Ising model on the edge-decorated honeycomb lattice, with J₁, J₂, W and h

The infinite edge-decorated honeycomb lattice has sites (2,0), (0,2) of type A and (3,0), (1,1), (0,3) of type B, repeated with periods (2,2) and (−2,4), with metric R² = x² + xy + y². Each site has a spin σ = ±1, and H = Σ J σᵢσⱼ + Σ W σᵢσⱼσₖ − Σ h σᵢ, counting each pair once, with couplings labelled by symmetry class. W acts on every image of the straight row (2,0), (1,1), (0,2) (3/5 per site).

class | R² | example | pairs per site
1 | 1 | (2,0) to (1,1), A–B | 6/5
2 | 3 | (3,0) to (1,1), B–B | 6/5

Bound the ground-state energy per site, E₀, for (J₁, J₂, W, h) = (5, 5, −1, 2), (3, 1, 1, 2) and (4, 1, 1, 9).

With spatial averages M = ⟨σ⟩, C = ⟨σᵢσⱼ⟩ and T = ⟨σᵢσⱼσₖ⟩, the energy per site is E = (6/5)J₁C₁ + (6/5)J₂C₂ + (3/5)WT − (2/5)hM_A − (3/5)hM_B. An inequality that holds in every state of a small cluster can be averaged over all the cluster's symmetry images. That makes it a linear constraint on these moments in any configuration, periodic or not. Below, a, b, c, … are the values on a cluster's sites, in order, and brackets give the classes of their pairs. Each step adds a constraint that the last optimum violates, and minimizes E again. The steps were picked from a wider search, with the final certificate known.

For (5, 5, −1, 2), E = −(4/5)M_A − (6/5)M_B + 6C₁ + 6C₂ − (3/5)T. Term by term, E ≥ −73/5 at the moments (M_A, M_B, C₁, C₂, T) = (1, 1, −1, −1, 1).
On the pair a (2,0), b (1,1) [types AB; in class 1], L₁ = ⟨(1−a)(1−b)⟩ = 1 − M_A − M_B + C₁ ≥ 0. It was −2 at the last optimum; now linear programming gives E ≥ −13 at (−1, 1, −1, −1, 1).
On (3,0), (1,1) [types BB; in class 2], L₂ = ⟨(1−a)(1−b)⟩ = 1 − 2M_B + C₂ ≥ 0. It was −2; now E ≥ −63/5 at (0, 0, −1, −1, 1).
On the triangle a (2,0), b (3,0), c (1,1) [types ABB; ab, ac in class 1; bc in 2], ⟨(a+b+c)²⟩ = 3 + 4C₁ + 2C₂ ≥ 1, as the sum is odd, so L₃ = 1 + 2C₁ + C₂ ≥ 0. It was −2; now E ≥ −37/5 at (1, 0, 0, −1, 1).
On (2,−1), (3,0), (1,1) [types BBB; all pairs in class 2], (a+b+c)² ≥ 1 gives L₄ = 1 + 3C₂ ≥ 0. It was −2; now E ≥ −79/15 at (1/3, 1/3, −1/3, −1/3, 1).
On (2,0), (1,1), (0,2) [types ABA], add these lines, whose means follow the arrows:
  −(a + c) → −2M_A
  ab + bc → 2C₁
  −2abc → −2T
Over 2³ states the least sum is −2, so L₅ = 1 − M_A + C₁ − T ≥ 0. It was −2/3; now E ≥ −73/15 at (1/3, 1/3, −1/3, −1/3, 1/3).
On the centred triangle a (2,−1), b (2,0), c (3,0), d (1,1) [types BABB; ab, bc, bd in 1; ac, ad, cd in 2], ⟨(a+b+c+d−1)²⟩ = 5 − 2M_A − 6M_B + 6C₁ + 6C₂ ≥ 1, so L₆ = 2 − M_A − 3M_B + 3C₁ + 3C₂ ≥ 0. It was −4/3; now E ≥ −67/15 at (−1/3, 1/9, −1/3, −1/3, 1).
The certificate is E + 67/15 = (11/5)L₃ + (13/15)L₄ + (2/5)L₅ + (2/5)L₆ + (1/5)(1 − T), in which no term is negative. From above, a search of periodic cells suggests σ = +1 only at (−1,−1), (2,0), (1,1), (4,1), (0,2), (3,3), (1,4), with periods (6,0), (0,6) (15-site cell). Per cell 12 of 18 and 12 of 18 pairs are antiparallel, which matches the optimum, so E₀ = −67/15.
Relative to the ordering energy (a uniformly random configuration’s energy minus this one’s), 67/15, the gap went 227%, 191%, 182%, 66%, 18%, 9.0%, 0, and dropping one constraint reopens it to 66% (L₃), 39% (L₄), 12% (L₅) or 9.0% (L₆). For general couplings the multipliers are (3J₁ − 2h)/5 on L₃, (6J₂ − 3J₁ − h)/15 on L₄, h/5 on L₅, h/5 on L₆ and (−3W − h)/5 on (1 − T). Varying h alone, the proof holds for 0 ≤ h ≤ 3. Above 3 the structure is beaten by σ = −1 only where x ≡ 1 mod 2 (5-site cell), with moments (1, −1/3, −1/3, −1/3, −1/3).

For (3, 1, 1, 2), E = −(4/5)M_A − (6/5)M_B + (18/5)C₁ + (6/5)C₂ + (3/5)T. With L₁ to L₆, E ≥ −17/5 at (−1, 1, −1, 1, −1).
On the sites of L₅, add:
  a + c → 2M_A
  ab + bc → 2C₁
  2abc → 2T
Over 2³ states the least sum is −2, so L₇ = 1 + M_A + C₁ + T ≥ 0. It was −2; now E ≥ −14/5 at (1/2, 0, −1/2, 0, −1).
The certificate is E + 14/5 = (21/20)L₁ + (21/20)L₃ + (1/20)L₆ + (3/10)L₇ + (3/10)(1 + T). Take σ = −1 only at (0,−2), (2,−1), (3,0), (−2,1), (7,1), (0,2), (1,4), (1,7), with periods (4,4), (−4,8) (20-site cell). Per cell 18 of 24 and 12 of 24 pairs are antiparallel, which matches the optimum, so E₀ = −14/5.
Relative to the ordering energy, 14/5, the gap went 21%, 0, and dropping one constraint reopens it to 50% (L₁), 50% (L₃), 2.4% (L₆) or 21% (L₇). As M_A = 1/2 − (3/8)L₁ − (3/8)L₃ + (1/8)L₆ + (3/4)L₇ − (3/4)(1 + T), any configuration within ε of E₀ has 1/2 − (5/2)ε ≤ M_A ≤ 1/2 + (5/2)ε.

For (4, 1, 1, 9), E = −(18/5)M_A − (27/5)M_B + (24/5)C₁ + (6/5)C₂ + (3/5)T. With L₁ to L₇, E ≥ −132/25 at (1/5, 3/5, −1/5, 1/5, −1).
On a cluster of 18 sites, optimized weights (not listed), checked on all 2¹⁸ states, give L₈ = 65 − 33M_A − 54M_B + 31C₁ + 18C₂ + 25T ≥ 0. It was −8/5; now E ≥ −79/15 at (1/6, 11/18, −2/9, 2/9, −17/18).
The certificate is E + 79/15 = (7/2)L₁ + (2/5)L₂ + (13/60)L₆ + (47/120)L₇ + (1/120)L₈. Take σ = −1 only at (0,−3), (2,−2), (−2,0), (3,0), (8,0), (10,1), (0,2), (4,2), (−3,3), (0,4), (2,5), (0,8), (0,10), with periods (6,6), (−6,12) (45-site cell). Per cell 34 of 54 and 20 of 54 pairs are antiparallel, and the moments are (1/9, 17/27, −7/27, 7/27, −23/27), so −79/15 ≤ E₀ ≤ −236/45. The gap, (1/120)·(8/3) = 1/45, comes from L₈ = 8/3. The search did not close it.
Relative to the ordering energy, 236/45, the gap went 0.68%, 0.42%, and dropping one constraint widens it to 57% (L₁), 4.9% (L₂), 5.5% (L₆), 14% (L₇) or 0.68% (L₈). The simpler choice of σ = −1 only where x − y ≡ 0 mod 4 (10-site cell) has moments (0, 2/3, −1/3, 1/3, −2/3), so the certificate's nonzero term is L₈ = 8, and it lies (1/120)·8 = 1/15 above the lower bound.

The searches whose results were kept took 2 s.